Rotational levels of ⁸⁸Sr¹²C up to J = 80

For the ³Σ⁻ state of ⁸⁸Sr¹²C, with electron spin ignored, let ρ = r/(2.443 Å) > 0 be the scaled bond length and z = 1 − 1/ρ. At rotational quantum number J, in cm⁻¹,

H_J = 0.2675(−d²/dρ² + J(J + 1)/ρ²) + V, V = 160600z² − 153000z³ − 272000z⁴ − 160000z⁵ + 4100000z⁶.

The constant B = 0.2675 belongs to the reduced mass 10.559 u. V was fitted to B3LYP/def2-TZVPP energies from 2.14 to 2.95 Å (rms error 2 cm⁻¹ about its unrounded minimum) and made to keep a single well outside that range; the rounded numbers define H_J.

Bound the lowest eigenvalue E(J) for J ≤ 80, and the rotational constant B₀ = 0.2675⟨1/ρ²⟩ of the J = 0 state. All claims are about this model, not about experiment.

Bounds, including the coefficients of linear ones, the range of B₀'s percentage change and any figure marked "at least", are rounded outwards (lower ones down, upper ones up). Gaps and percentages come from the printed numbers.

By Sturm's theorem V ≥ 118350(z − 0.00032)² − 0.05 for all z < 1. The right side is Kratzer's potential, 118350/ρ² − 236624.3/ρ + 118274.2. Its 1/ρ² term joins the centrifugal one, leaving a Coulomb problem at any J. With g = 118350/0.2675 = 442429.907 and n = ½ + √(g + (J + ½)²),

E(J) ≥ 118350·0.99968²·(1 − g/n²) − 0.05.

At J = 0, n = 665.654235 and E ≥ 177.6; at J = 80, n = 670.507579 and E ≥ 1881.0. The curve 118000z², also under V and with its own g = 441121.495, gives a lower bound β on the next level when n is raised by 1.

Trial functions ρ^p exp(−bρ) have rational moments. For J = 0 take p = 771.7 and b = 770, so that (1543.4 − k)⟨zᵏ⁺¹⟩ = (3.4 − 2k)⟨zᵏ⟩ + k⟨zᵏ⁻¹⟩ and ⟨z⟩ = 0.00220, ⟨z²⟩ = 0.000650340, ⟨z³⟩ = 2.61×10⁻⁶, ⟨z⁴⟩ = 1.26×10⁻⁶, ⟨z⁵⟩ = 3.00×10⁻⁹ and ⟨z⁶⟩ = 4.09×10⁻⁹. The kinetic energy is 0.2675·770²/1542.4 = 102.827 and ⟨V⟩ = 104.445 − 0.399 − 0.343 − 0.0005 + 0.017. The sum ε, rounded up below, is an upper bound, and with the variance σ² Temple's lower bound is ε − σ²/(β − ε).

J | Kratzer's bound | p | b | ε | σ² | β | Temple's bound
0 | 177.6 | 771.7 | 770 | 206.55 | 38.8 | 531.2 | 206.42
20 | 289.5 | 772.3 | 770 | 318.40 | 38.6 | 642.7 | 318.27
40 | 613.4 | 770.8 | 767 | 642.38 | 39.3 | 965.3 | 642.25
60 | 1145.8 | 766.4 | 760 | 1175.89 | 41.4 | 1495.7 | 1175.75
80 | 1881.0 | 764.05 | 754 | 1914.57 | 42.2 | 2228 | 1914.42

At J = 80 the gap between the bounds, relative to the rotational energy 1708, is 2.0% with Kratzer's curve (200 ms) and 0.0088% with Temple's (70 ms, given β). Mixing in the powers ρ^(p−2) to ρ^(p+2) gives [1914.528809, 1914.528864], or 3.2×10⁻⁶% (4 ms, given β, p and b), and with ρ^(p−4) to ρ^(p+4) the gap is 5.9×10⁻⁸% (7 ms). Those nine functions give 206.514796 ≤ E(0) ≤ 206.514797, 318.358973 ≤ E(20) ≤ 318.358974, 642.343851 ≤ E(40) ≤ 642.343852, 1175.847673 ≤ E(60) ≤ 1175.847674 and 1914.528855 ≤ E(80) ≤ 1914.528856.

H_J is linear in λ = J(J + 1), so E is a minimum of linear functions and concave in λ. It lies above the chord from λ = 0 to 6480, and below the line given by the J = 0 trial function, whose ⟨1/ρ²⟩ is 1540²/(1543.4·1542.4). For all 81 values of J at once,

206.514 + 0.263582λ ≤ E(J) ≤ 206.55 + 0.266496λ.

At J = 40 (λ = 1640) this reads 638.78848 ≤ E ≤ 643.60344. The chord loses 3.6 there, against 29 for Kratzer's curve.

B₀ is the slope at λ = 0, so it lies between the slopes of the chords on either side. The operator is just as well defined for the unphysical λ = ±¼. Thirteen functions give E ≥ 206.448175508 at λ = −¼, E ≤ 206.514796466 at 0 and E ≥ 206.581417366 at ¼, so 0.26648360 ≤ B₀ ≤ 0.26648384. Zero-point motion thus changes the rotational constant of ⁸⁸Sr¹²C by −0.3800% to −0.3798%. Dunham's first-order estimate, with ω = 2√(0.2675·160600) and a₁ = −153000/160600 − 2, is B + 3B²(1 + a₁)/ω = 0.26648881, too high by at least 4.9×10⁻⁶.

Concavity also makes the rigid rotor E(0) + B₀λ an upper bound. Its certified excess, beside the usual centrifugal estimate (0.2675²/160600)λ², is:

J | excess | estimate
20 | [0.07893, 0.07904] | 0.078596
40 | [1.20404, 1.20445] | 1.19837
60 | [5.99709, 5.99798] | 5.9685
80 | [18.7996, 18.8013] | 18.7091

At J = 80 the estimate is too low by at least 0.090.

Gaps and ratios use the printed bounds unless stated. Intermediate decimals and uncertified values are each rounded from full precision.